The vertical singlet–triplet gap of HNF⁺, by partitioning

HNF⁺ lies in the yz plane, with z pointing from N to F and H on the +y side. It has N–H = 1.07 Å, N–F = 1.23 Å and ∠HNF = 126°. Ĥ is the Coulomb Hamiltonian of 12 electrons (4 more are frozen) in 9 orbitals: 3a′² 4a′² 5a′² 1a″² 6a′² 7a′¹ 2a″¹ of Hartree–Fock (ROHF) in cc-pVDZ, and the 2 virtual combinations closest to the STO-3G space. Its rounded integrals define a finite-basis problem, not the continuum one. Energies are in mEh, with totals counted from E(ROHF) = −153.963 Eh. The spin-averaged Fock levels are 3a′ −2119 (75% on F), 4a′ −1458 (53% on N), 5a′ −1184 (53% on F), 1a″ −1115 (89% on F), 6a′ −1099 (85% on F), 7a′ −650 (84% on N), 2a″ −572 (90% on N), 8a′ 68 (45% on H) and 9a′ 223 (52% on N). Percentages are uncertified weights of orbitals on atoms and, below, of vectors in excitations i → a of the ROHF determinant (only the largest are listed). The active orbitals are then relaxed to minimize the mean energy of the two states below (CASSCF), and keep their names.

Bound G = E(triplet) − E(singlet) between the lowest states of each spin in these orbitals (labels in Cs), from growing sets of perturbatively selected configurations. Bounds are rounded outwards. Widths are taken from the printed bounds; other table entries, intermediate steps and diagnostics use unrounded values.

As an exception, the bounds on G come from the printed bounds on the two energies. The Ritz bound U is rounded up.

Each set starts from the heaviest configuration in its spin's lowest state, as found by an untimed diagonalization. The kept configurations give a Ritz bound U, with residual r. Replacing Ĥ's block among the others by anything smaller gives a lower bound, as a small Schur complement. Two choices are a flat floor q, and a scaled diagonal U + κ(D − U), with D each configuration's mean energy. The best q and κ are found from that whole block, and proved by Cholesky factorizations. For small r, the scaled bound is usually about U − e₂/κ, where e₂ = Σr²/(D − U) is the second-order correction.

The singlet (1316 ¹A′ states) starts from 2a″ → 7a′. Its largest second-order terms are 14.4 (5a′ 1a″ → 7a′ 9a′), 13.6 (7a′ → 2a″) and 8.51 (5a′² 2a″ → 7a′ 9a′²). With a residual norm of 465.60 and q = 81, the flat bound is 65.48 − √(15.52² + 465.60²) ≈ −400.4.
kept | ms | U | ‖r‖ | q | flat bound | e₂ | κ | scaled bound | state that limits κ
1 | 2200 | 50.0 | 466 | 81 | −400.4 | 131 | 0.09 | −333.5 | 79% 7a′ → 2a″
6 | 2000 | 3.3 | 422 | 325 | −298.4 | 82.0 | 0.42 | −165.1 | 39% 6a′ → 2a″
24 | 2400 | −39.1 | 306 | 326 | −293.2 | 37.5 | 0.45 | −119.6 | 63% 6a′ → 2a″
87 | 1900 | −68.9 | 158 | 444 | −225.8 | 8.20 | 0.50 | −88.6 | 38% 6a′² → 7a′ 2a″
242 | 2100 | −75.5 | 94.0 | 909 | −102.9 | 2.20 | 0.57 | −79.8 | 20% 5a′ 6a′² → 7a′ 2a″ 9a′
595 | 4000 | −77.59 | 37.1 | 1463 | −78.65 | 0.290 | 0.60 | −78.13 | 22% 5a′ 6a′² → 7a′ 2a″ 9a′
With 242 kept, the scaled bound is 1.9 under the uncertified −77.905, and the flat one 25. Plain U − e₂ is no bound: with 24 kept it gives −76.6, above that −77.905.

The triplet (1722 ³A″ states) starts from ROHF's occupations. Its largest second-order terms are 8.51 (5a′² → 9a′²), 7.63 (4a′ 5a′ → 8a′ 9a′) and 7.08 (5a′ 1a″ → 2a″ 9a′). With a residual norm of 427.72 and q = 194, the flat bound is 101.24 − √(92.76² + 427.72²) ≈ −336.5.
kept | ms | U | ‖r‖ | q | flat bound | e₂ | κ | scaled bound | state that limits κ
1 | 5700 | 8.5 | 428 | 194 | −336.5 | 91.2 | 0.34 | −194.1 | 75% 6a′ → 7a′
7 | 5500 | −3.2 | 396 | 226 | −301.9 | 76.8 | 0.40 | −160.2 | 59% 6a′ → 7a′
29 | 4500 | −33.2 | 323 | 290 | −266.0 | 47.3 | 0.46 | −134.0 | 35% 1a″ 6a′ → 7a′ 2a″
105 | 4200 | −62.0 | 234 | 325 | −289.4 | 19.7 | 0.53 | −102.2 | 16% 4a′ 1a″ 6a′ → 7a′ 2a″ 8a′
307 | 3700 | −79.8 | 87.7 | 795 | −91.3 | 2.05 | 0.57 | −83.8 | 32% 1a″² → 7a′ 8a′
775 | 6000 | −81.69 | 36.0 | 814 | −118.61 | 0.279 | 0.61 | −82.18 | 15% 4a′ 1a″² → 7a′ 8a′²
With 307 kept, the scaled bound is 1.8 under the uncertified −81.989, and the flat one 9.3. Plain U − e₂ is no bound: with 7 kept it gives −80.0, above that −81.989. Ignoring the signs outside the kept 307, as Gershgorin's discs do, would cut κ from 0.57 to −0.79.

Factorizations show that no other symmetry of either spin in this space falls below its bound. Row by row, with the better lower bound, G lies in [−244.1, 342.0], [−163.5, 161.9], [−94.9, 86.4], [−33.3, 26.6], [−8.3, 0.0] and [−4.59, −3.56]. The last is [−0.125, −0.096] eV, with a width of 25% of the uncertified |G| = 4.084 mEh. In this space the triplet is lower, as row 6 is the first to show.

Varying ∠HNF, with new orbitals and about 45% kept:
∠HNF | singlet | energy | triplet | energy | G
90° | ¹A′, 86% 2a″ → 7a′ | [−84.41, −83.77] | ³A″, 92% ROHF's occupations | [−44.46, −43.73] | [39.31, 40.68]
110° | ¹A′, 87% 2a″ → 7a′ | [−95.33, −94.82] | ³A″, 93% ROHF's occupations | [−74.57, −73.97] | [20.25, 21.36]
126° | ¹A′, 87% 2a″ → 7a′ | [−78.13, −77.59] | ³A″, 93% ROHF's occupations | [−82.18, −81.69] | [−4.59, −3.56]
150° | ¹A′, 84% 2a″ → 7a′ | [−27.12, −26.71] | ³A″, 94% ROHF's occupations | [−72.21, −71.79] | [−45.50, −44.67]
170° | ¹A′, 60% 2a″ → 7a′ | [10.64, 10.86] | ³A″, 94% ROHF's occupations | [−58.52, −58.35] | [−69.38, −68.99]

So G falls at each step from 90° to 170°, and it has opposite signs at 110° and 126°.